Ground-state bootstrap of coupled anharmonic modes

On the whole of ℝ², with ħ = 1, H = ½(p_x² + p_y²) + V and
  V = 2x² + 0.1x⁴ + y² + y⁴ − x²y − 2y.
Bound the ground energy E₀ on both sides.

Bounds, including derived ones, are rounded outwards (lower ones down, upper ones up). Widths, growth factors and percentages come from the printed numbers, and keep two significant digits.

The ground state is invariant under x → −x. The partial derivatives of V are
  V_x = 0.4x³ − 2xy + 4x
  V_y = 4y³ − x² + 2y − 2
Stationarity, ⟨[H, O]⟩ = 0, gives
  O = xp_x: ⟨p_x²⟩ = 0.4⟨x⁴⟩ − 2⟨x²y⟩ + 4⟨x²⟩
  O = yp_y: ⟨p_y²⟩ = 4⟨y⁴⟩ − ⟨x²y⟩ + 2⟨y²⟩ − 2⟨y⟩
  O = p_y: 4⟨y³⟩ − ⟨x²⟩ + 2⟨y⟩ − 2 = 0
So E₀ = ⟨ε⟩, with ε = 0.3x⁴ + 3y⁴ − 2.5x²y + 4x² + 2y² − 3y.

Every state has ⟨O†O⟩ ≥ 0, and the ground state also has ⟨O†[H, O]⟩ ≥ 0, as O cannot lower its energy. For O = ∂_x + W, with a polynomial W, these are ⟨P⟩ ≥ 0 and ⟨N⟩ ≥ 0, where
  P = xV_x + W² − W_x, N = ½V_xx − 2WV_x + 0.5|∇W|², and likewise in the other variables.

From below:
  O = ∂_x + 1.8x − 0.1xy: P₁ = 0.4x⁴ + 0.01x²y² − 2.36x²y + 7.24x² + 0.1y − 1.8
  O = ∂_y − 0.9 + 1.6y − 0.4x² + 0.8y²: P₂ = 0.16x⁴ − 0.64x²y² + 4.64y⁴ − 2.28x²y + 2.56y³ + 0.72x² + 3.12y² − 6.48y − 0.79
  ε − 0.508P₁ − 0.483P₂ − 0.015V_y = 0.01952x⁴ + 0.30404x²y² + 0.75888y⁴ − 0.19988x²y − 1.29648y³ − 0.01068x² + 0.49304y² + 0.04904y + 1.32597
This equals 1.32 + 0.07x²y² + vᵀGv, where the positive pivots of G's Gaussian elimination show that it is a sum of squares:
  v = (y², x², y, 1), G = [0.75888, 0.11702, −0.64824, −0.033; 0.11702, 0.01952, −0.09994, −0.00534; −0.64824, −0.09994, 0.55904, 0.02452; −0.033, −0.00534, 0.02452, 0.00597], pivots ≈ 0.76, 0.0015, 0.0053, 0.0020
Hence E₀ ≥ 1.32.

From above:
  O = ∂_x + 1.9x: N₃ = −1.52x⁴ + 7.6x²y − 14.6x² − y + 3.805
  O = ∂_y + 2.9y: N₄ = −23.2y⁴ + 5.8x²y − 5.6y² + 11.6y + 5.205
  −ε − 0.3N₃ − 0.2N₄ − 0.3V_y = 0.156x⁴ + 1.64y⁴ − 0.94x²y − 1.2y³ + 0.68x² − 0.88y² + 0.38y − 1.5825
This equals −1.81 + Σ vᵀGv:
  v = (y², x², y, 1), G = [1.64, −0.32, −0.6, −0.57; −0.32, 0.156, 0.08, 0.1; −0.6, 0.08, 0.26, 0.19; −0.57, 0.1, 0.19, 0.2275], pivots ≈ 1.6, 0.094, 0.026, 0.0076
  v = (xy, x), G = [0.64, −0.55; −0.55, 0.48], pivots ≈ 0.64, 0.0073
Hence E₀ ≤ 1.81.

Give weight 1 to x and y and weight 2 to each momentum. Both conditions, for all O up to a total weight, and stationarity, for products of two such O, form a semidefinite program in the moments. Its least and greatest ⟨H⟩ bound E₀, and its duals are checked exactly. The width between the bounds is relative to the zero-point energy, E₀ − min V ≈ 2.12.

constraints | free moments | lower | upper | width | seconds
⟨V⟩ with position moments only | 8 | −0.7108 | none | — | 0.01
weight 2, without ⟨O†[H, O]⟩ ≥ 0 | 7 | 1.333 | none | — | 0.02
weight 2 (8 operators) | 10 | 1.333 | 1.67 | 0.16 | 0.03
weight 3 (16 operators) | 20 | 1.4097 | 1.4163 | 0.0031 | 0.06
weight 4 (30 operators) | 30 | 1.4117818 | 1.41190 | 5.6×10⁻⁵ | 0.1
weight 5 (50 operators) | 48 | 1.41178978 | 1.41178981 | 1.4×10⁻⁸ | 0.9

Trial states give E₀ ≤ 1.4164 (Hartree product) and E₀ ≤ 1.41178979 (44 oscillator states a variable). The bootstrap's upper bound passes the first at weight 3.

With constraints left out at weight 3, each bound's distance from the opposite end of the best interval, [1.41178978, 1.41178979], grows by the factor in brackets:

restriction | lower | upper
no O above weight 2 mixes variables | 1.4094 (×1.1) | 1.428 (×3.6)
⟨O†O⟩ only without momenta | 0.52 (×430) | 1.493 (×18)
⟨O†[H, O]⟩ ≥ 0 only to weight 2, stationarity kept | 1.333 (×38) | 1.67 (×57)
⟨O†O⟩ only to weight 2 | 1.333 (×38) | 1.61 (×44)
no O of weight 3 acts on x | 1.397 (×7.1) | 1.447 (×7.8)

The same constraints bound other means. The further columns are uncertified.

mean of | certified at weight 3 | a loose optimum at weight 2, without ⟨O†[H, O]⟩ ≥ 0 | Hartree product state
y | [0.4475, 0.4507] | 0.42 | 0.45
x² | [0.27339, 0.27399] | 0.28 | 0.27
y² | [0.4025, 0.4060] | 0.40 | 0.40
x²y² | [0.1180, 0.1201] | 0.11 | 0.11
x⁴ | [0.2216, 0.2258] | 0.088 | 0.22
p_x² | [0.9186, 0.9200] | 0.90 | 0.93

The variance of y is at least 0.199, so the dipole sum rule makes its polarizability at least 4 × 0.199² ≥ 0.158. A Gaussian with variances 0.27 and 0.19, centred at (0, 0.44), gives E₀ ≤ 1.4341, above the best upper bound by 1.1% of the zero-point energy. The harmonic approximation min V + ½Σω, with min V ≈ −0.7107 and ω ≈ 1.679, 2.485, gives 1.3713, which is provably too low.